First stop band of a dielectric stack of four layers

An infinite stack of period 1 has thicknesses d = 0.1, 0.2, 0.1 and 0.6 and permittivities ε = 16, 12, 5 and 1. Let ν be the period over the vacuum wavelength, and λ = (2πν)². At normal incidence −(p u′)′ = λ w u, with p = 1 and w = ε. Bound the edges ν₁ and ν₂ of the first gap.

Bounds are rounded outwards (lower ones down, upper ones up). Percentages come from the printed numbers, and those after “at least” are rounded down.

The edges are the two lowest antiperiodic eigenvalues λⱼ = 1/xⱼ, and by Hadamard's theorem the period's transfer matrix has (2 + tr T)/4 = Π(1 − λxⱼ). A layer with r = d/p, m = wd and φ² = λrm multiplies (u, pu′) by [[cos φ, r sin φ/φ], [−λm sin φ/φ, cos φ]]. The running product T is a power series with exact rational coefficients, shown here cut short and rounded:

through layer | r | m | T₁₁ | T₁₂ | T₂₁ | T₂₂
1 | 0.1 | 1.6 | 1 − 0.08λ + 0.0010667λ² | 0.1 − 0.0026667λ | −1.6λ + 0.042667λ² | 1 − 0.08λ + 0.0010667λ²
2 | 0.2 | 2.4 | 1 − 0.64λ + 0.064λ² | 0.3 − 0.058667λ | −4λ + 0.81067λ² | 1 − 0.56λ + 0.055467λ²
3 | 0.1 | 0.5 | 1 − 1.065λ + 0.16450λ² | 0.4 − 0.123λ | −4.5λ + 1.2348λ² | 1 − 0.735λ + 0.10015λ²
4 | 0.6 | 0.6 | 1 − 3.945λ + 1.2645λ² | 1 − 0.672λ | −5.1λ + 2.7198λ² | 1 − 1.155λ + 0.32605λ²

The full, unrounded product has
(2 + tr T)/4 ≈ 1 − 1.275 λ + 0.3976396 λ² − 0.04846150 λ³ + 0.003161881 λ⁴ − 0.0001285694 λ⁵ + …

The xⱼ are the Green's operator's eigenvalues, all positive, and Newton's identities give its traces sₙ = Σ xⱼⁿ:
s₁ = Σr Σm/4 = 1×5.1/4 = 1.275
s₂ ≈ 1.275 s₁ − 0.3976396 × 2 ≈ 0.8303458
s₃ ≈ 1.275 s₂ − 0.3976396 s₁ + 0.04846150 × 3 ≈ 0.6970849
s₄ ≈ 1.275 s₃ − 0.3976396 s₂ + 0.04846150 s₁ − 0.003161881 × 4 ≈ 0.6077458
s₅ ≈ 1.275 s₄ − 0.3976396 s₃ + 0.04846150 s₂ − 0.003161881 s₁ + 0.0001285694 × 5 ≈ 0.5345386

Since x₁ ≤ s₁, ν₁ ≥ 0.140 (Lyapunov, Krein). The ratio sₙ/sₙ₋₁ bounds x₁ from below, being a weighted mean of the xⱼ. Likewise the roots of (s₃ − xs₂)(s₅ − xs₄) = (s₄ − xs₃)² are Ritz values, and bound x₁ and x₂ from below. From these s₂ to s₅, x² − 1.07961x + 0.174426 ≈ 0, so x₁ ≥ 0.88180 and x₂ ≥ 0.197. Each leaves less of s₅ for the other: x₁⁵ + x₂⁵ ≤ s₅, with x₂ ≤ x₁, gives x₁ ≤ 0.88217 and x₂ ≤ 0.269. The exact traces confirm all four. Without rounding, in terms of ν = 1/(2π√x), and ending at other traces, against a true gap of about 0.17011 (uncertified, from the roots of 2 + tr T):

last trace | ν₁ | ν₂ | share of the gap proved
1 | ≥ 0.140 | ≥ 0.199 | none
2 | [0.166, 0.198] | ≥ 0.199 | 0.588%
3 | [0.1690, 0.1738] | ≥ 0.231 | 33.6%
4 | [0.16938, 0.17000] | [0.264, 0.487] | 55.3%
5 | [0.169452, 0.169487] | [0.307, 0.358] | 80.8%
6 | [0.1694583, 0.1694600] | [0.330, 0.343] | 94.4%
7 | [0.1694586, 0.1694588] | [0.3377, 0.3402] | 98.9%
8 | [0.1694586, 0.1694587] | [0.33921, 0.33968] | 99.8%
9 | [0.1694586, 0.1694587] | [0.339502, 0.339590] | 99.96%

Nine traces take 33 ms and forbid 0.1694587 < ν < 0.339502, a band 67% as wide as its central frequency. By their upper bounds, the two edges supply at least 69% and 17% of s₁, and 98% and 1.5% of s₃. The travel time is Σ√(rm) ≈ 0.400 + 0.693 + 0.224 + 0.600, so Bragg's condition gives ν ≈ 0.261, inside the gap.